Pairing of 15 active spin-½ fermions in momentum shells of a periodic cube: quasi-spin bounds

The model keeps five levels at ε = 0, 1, 2, 3, 4 (in model units), with room for 1, 6, 12, 8, 6 time-reversed pairs. Of the 15 spin-½ fermions, one in level 2 stays unpaired (seniority 1), and its fixed energy 1 is left out. With p_j pairs in level j, and S₊ = Σ S_j₊ creating a pair in any state,
H = 2 p₂ + 4 p₃ + 6 p₄ + 8 p₅ − G S₊S₋, G = 0.2.
Bound the lowest energy E in this sector.

Bounds are rounded outwards (lower ones down, upper ones up), and the terms that go into them to the safe side. Gaps come from the printed numbers, unless stated otherwise.

Blocking leaves Ω = 1, 5, 12, 8, 6 places for 7 pairs. The levels are quasi-spins 1/2, 5/2, 6, 4, 3, with S_j₊S_j₋ = p_j(Ω_j − p_j + 1). The Fermi sea p = (1, 5, 1, 0, 0) gives E ≤ 14 − 0.2·(1·1 + 5·1 + 1·12) = 10.4. The total quasi-spin is ≤ 16, so its Casimir gives S₊S₋ ≤ 7·26 = 182 and E ≥ 14 − 0.2·182 = −22.4. The state φ that attains 182 fills each level to 7/32, and has energy (7/32)·154 − 36.4 ≤ −2.71.

Pair vibrations (RPA). Close the lowest two levels, with six pairs and energy 10. Let b = S_j₋/√Ω_j above and S_j₊/√Ω_j below. Then b†b is at most the number of excitations and [b, b†] ≤ 1, so Bogoliubov's sum of squares for true bosons, if stable, still bounds H from below. Give the bosons the coupling 0.049, and bound the other 0.151 of G by the Casimir. The modes solve
1/z + 5/(z − 2) + 12/(4 − z) + 8/(6 − z) + 6/(8 − z) = 1/0.049.
At z = 2.86 the left side is at most 0.350 + 5.814 + 10.527 + 2.548 + 1.168 < 1/0.049, so this chemical potential is stable, and the roots below that are ≤ 0.057 and 2.665. Their shifts from the closed levels give the zero-point energy, and the extra pair counts at the chemical potential, so E ≥ 10 + 2.86 − (0.057 − 0) − (2.665 − 2) − 0.151·182 ≥ −15.35.

Cauchy–Schwarz. With weights w = 0.07, 0.21, 0.37, 0.21, 0.14 of sum 1, S₊S₋ ≤ Σ S_j₊S_j₋/w_j, so H ≥ Σ f_j(p_j) with convex f_j:
f₁ = −(0.2/0.07) p(2 − p), increments −2.86
f₂ = 2 p − (0.2/0.21) p(6 − p), increments −2.76, −0.86, 1.05, 2.95, 4.86
f₃ = 4 p − (0.2/0.37) p(13 − p), increments −2.49, −1.41, −0.32, 0.76, …, 9.41
f₄ = 6 p − (0.2/0.21) p(9 − p), increments −1.62, 0.29, 2.19, 4.10, 6.00, 7.90, 9.81, 11.71
f₅ = 8 p − (0.2/0.14) p(7 − p), increments −0.57, 2.29, 5.14, 8.00, 10.86, 13.71
The 7 smallest increments end at −0.57 (next: −0.32) and give p = (1, 2, 2, 1, 1), so E ≥ −2.858 − 3.62 − 3.892 − 1.62 − 0.572 ≥ −12.57.

Two-level pieces. Write H as a sum of four pieces, each with one step of the spectrum and a share of G, so that E is at least the sum of their minima. With q pairs above level k, a piece is tridiagonal in q, for two quasi-spins that Perron–Frobenius makes maximal.
k | piece | quasi-spins | q | lowest ≥
1 | 2 q − 0.012 S₊S₋ | 1/2, 31/2 | 6 to 7 | 10.101
2 | 2 q − 0.084 S₊S₋ | 3, 13 | 1 to 7 | −5.539
3 | 2 q − 0.074 S₊S₋ | 9, 7 | 0 to 7 | −9.415
4 | 2 q − 0.03 S₊S₋ | 13, 3 | 0 to 6 | −4.525
Piece 1 has diagonal (10.116, 11.9) and off-diagonal −0.012·(√175). Shifted by −10.101, its pivots are 0.0150, 0.12 > 0.
Piece 2 has diagonal (−0.688, −1.04, −1.056, −0.736, −0.08, 0.912, 2.24) and off-diagonal −0.084·(√300, √720, √1104, √1320, √1260, √840). Shifted by 5.539, its pivots are 4.85, 4.06, 3.23, 2.39, 1.57, 0.778, 0.16 > 0.
Piece 4 has diagonal (−4.2, −1.96, 0.4, 2.88, 5.48, 8.2, 11.04) and off-diagonal −0.03·(√840, √1260, √1320, √1104, √720, √300). Shifted by 4.525, its pivots are 0.325, 0.239, 0.177, 0.700, 8.59, 12.6, 16 > 0.
Summing all four, E ≥ −9.38.

Barta. No off-diagonal element of H is positive, so E is at least the least local energy Hψ/ψ of any ψ > 0. With the amplitude Π x_j^p_j on each placement of the 7 pairs, Hψ/ψ = Σ 2ε_j p_j − G[7 + (Σ p_j/x_j)(Σ (Ω_j − p_j) x_j)]. For x = 1, 0.7055, 0.4732, 0.3586, 0.2884, the five lowest of the 198 fillings p and the highest are
(0, 0, 0, 1, 6): 54 − 0.2·(7 + 23.594·12.7161) ≥ −7.41
(0, 0, 7, 0, 0): 28 − 0.2·(7 + 14.793·11.4927) ≥ −7.41
(1, 0, 6, 0, 0): 24 − 0.2·(7 + 13.68·10.9659) ≥ −7.41
(1, 5, 1, 0, 0): 14 − 0.2·(7 + 10.201·9.8044) ≥ −7.41
(0, 0, 0, 7, 0): 42 − 0.2·(7 + 19.521·12.2949) ≥ −7.41
(0, 4, 0, 0, 3): 32 − 0.2·(7 + 16.072·11.1179) ≥ −5.14
So E ≥ −7.41.

The projected BCS state (S₁₊ + 0.68 S₂₊ + 0.47 S₃₊ + 0.34 S₄₊ + 0.27 S₅₊)⁷|blocked⟩/7! has a squared norm of about 73.2, the t⁷ coefficient of (1 + t) (1 + 0.4624 t)⁵ (1 + 0.2209 t)¹² (1 + 0.1156 t)⁸ (1 + 0.0729 t)⁶. It has ⟨p⟩ ≈ 0.597, 1.99, 2.80, 1.08, 0.534 and, from unrounded values, Σ 2ε_j⟨p_j⟩ ≤ 25.93852 and ⟨S₊S₋⟩ ≥ 162.80639, so E ≤ 25.93852 − 0.2·162.80639 ≤ −6.6227. Barta's least and greatest local energies Hψ/ψ for a converged ψ > 0 (198 components, 20 ms) give −6.6269 ≤ E ≤ −6.6268, with ⟨p⟩ ≈ 0.599, 1.98, 2.79, 1.11, 0.530. That upper bound is a gain of 17.0268 on the sea, of which this projected state misses 0.024%.

The column G = 0.2 gives the gap from each lower bound above to −6.6268, as a share of that gain. The other two use their own gains, and retuned, unrounded bounds.
method | G = 0.05 | G = 0.2 | G = 0.8 | time
Casimir | 1307% | 93% | 17% | <1 ms
bosons | 95% | 51% | 10% | 0.1 s
Cauchy–Schwarz | 211% | 35% | 16% | 0.1 s
two-level pieces | 210% | 16% | 0.81% | 70 ms
Barta | 128% | 4.6% | 0.19% | 50 ms